The spin of three strongly repelling electrons on a seven-dot piece of the triangular lattice

The dots, with one orbital each, lie on a triangular grid:

     1
   2   3
 4   5   6   7

The 10 nearest-neighbour bonds are 1–2–3, 4–5–6–7, 1–3, 2–4, 2–5, 3–5 and 3–6. The Hamiltonian is H = −t Σ hᵢⱼ + U Σ nᵢ↑nᵢ↓, where hᵢⱼ = Σσ (c†ᵢσ cⱼσ + h.c.) hops along a bond. Here t = −1, so energies are in units of |t|.

This finite Hubbard model holds three electrons, and E(S) is its lowest energy with total spin S. Which spin does the ground state have at large U, and from which U on can that be proved?

Each U that suffices for the proof is rounded up, as are bounds marked ≤, and any U up to which a trial state wins is rounded down. Ratios and percentages come from the printed numbers.

The one-electron levels are −1.78234, −1.61803, −1.36723, −0.22649, 0.61803, 1.10922 and 3.26685. The fully polarized state fills the lowest three, for an energy of −4.7676 at any U. Let T be the hopping, P project on states with no doubly occupied dot, and Q = 1 − P. At U = ∞ only PTP is left.

S | multiplets in P | in Q | lowest of T | lowest of PTP
1/2 | 70 | 42 | −5.1827 | −4.4118
3/2 | 35 | 0 | −4.7676 | −4.7676

The quartet wins at U = ∞, and since that state feels no repulsion, its energy E* ≈ −4.7676 is an upper bound at every U. For another spin, let γ be the height of PTP above E*, and κ the depth of T below E*, so that Q(H − E*)Q ≥ U − κ. With B = QTP, the Schur complement shows that this spin lies above E* once U > κ + ‖B(PTP − E*)⁻¹B†‖, and more crudely once U > κ + ‖B‖²/γ. For S = 1/2 the crude value is about 0.4151 + 14.89/0.3558. Keeping all of QHQ gives the exact U at which the spin passes E*. Each value is rounded up and verified (0.03 s in all), and covers every larger U.

S | κ | γ | ‖B‖² | U that suffices: crude | with the resolvent | with all of QHQ
1/2 | 0.4151 | 0.3558 | 14.89 | 42.3 | 5.4 | 1.98

So the ground state is a quartet for every U ≥ 1.98. The crude test asks for 21 times that, and the resolvent for 2.7 times. Trial states show where full polarization fails. Moving the top electron to the lowest orbital with its spin reversed gains 0.4151, and costs U times the double occupancy Σ⟨nᵢ↑⟩⟨nᵢ↓⟩ = 2×0.143×0.005 + 0.240×0.240 + 2×0.498×0.136 + 0.364×0.364 + 0.115×0.115 ≈ 0.340. A Gutzwiller factor g on the doubly occupied amplitudes trades one for the other.

g | ⟨T⟩ − E* ≤ | double occupancy ≤ | beats E* for U <
1 | −0.4151 | 0.34001 | 1.22
0.7 | −0.2988 | 0.20156 | 1.48
0.5 | −0.0567 | 0.11410 | 0.49
0.3 | 0.3426 | 0.04431 | never

The best state with one reversed spin beats E* up to U = 1.97. The threshold for full polarization therefore lies between 1.97 and 1.98. The table's best Gutzwiller state gets to 75% of the latter. Uncertified values of E(S) − E*, for the spins that depend on U, are:

U | S = 1/2
0.5 | −0.264
1 | −0.148
2 | 0.003
5 | 0.178
10 | 0.260

Other electron numbers N < 7 go the same way. Near ties at U = ∞ are left undecided.

N | E* | other S | κ | γ | ‖B‖² | U with the resolvent | with all of QHQ
2 | −3.4004 (S = 1) | 0 | 0.1643 | 0.3672 | 13.80 | 4.5 | 0.94
4 | −5.0026 (S = 1) | 0 | 1.7981 | 0.1786 | 19.90 | 21.8 | 17.5
4 | the same | 2 | −0.0085 | 0.0085 | 0.00 | 0 | 0
5 | −4.3761 (S = 5/2) | 1/2 | 3.7919 | 0.0605 | 20.31 | 103 | 96.7
5 | the same | 3/2 | 2.4003 | 0.0340 | 15.44 | 101 | 96.1
6 | −3.267 (S = 2 or 3, within 0.01) | – | – | – | – | – | –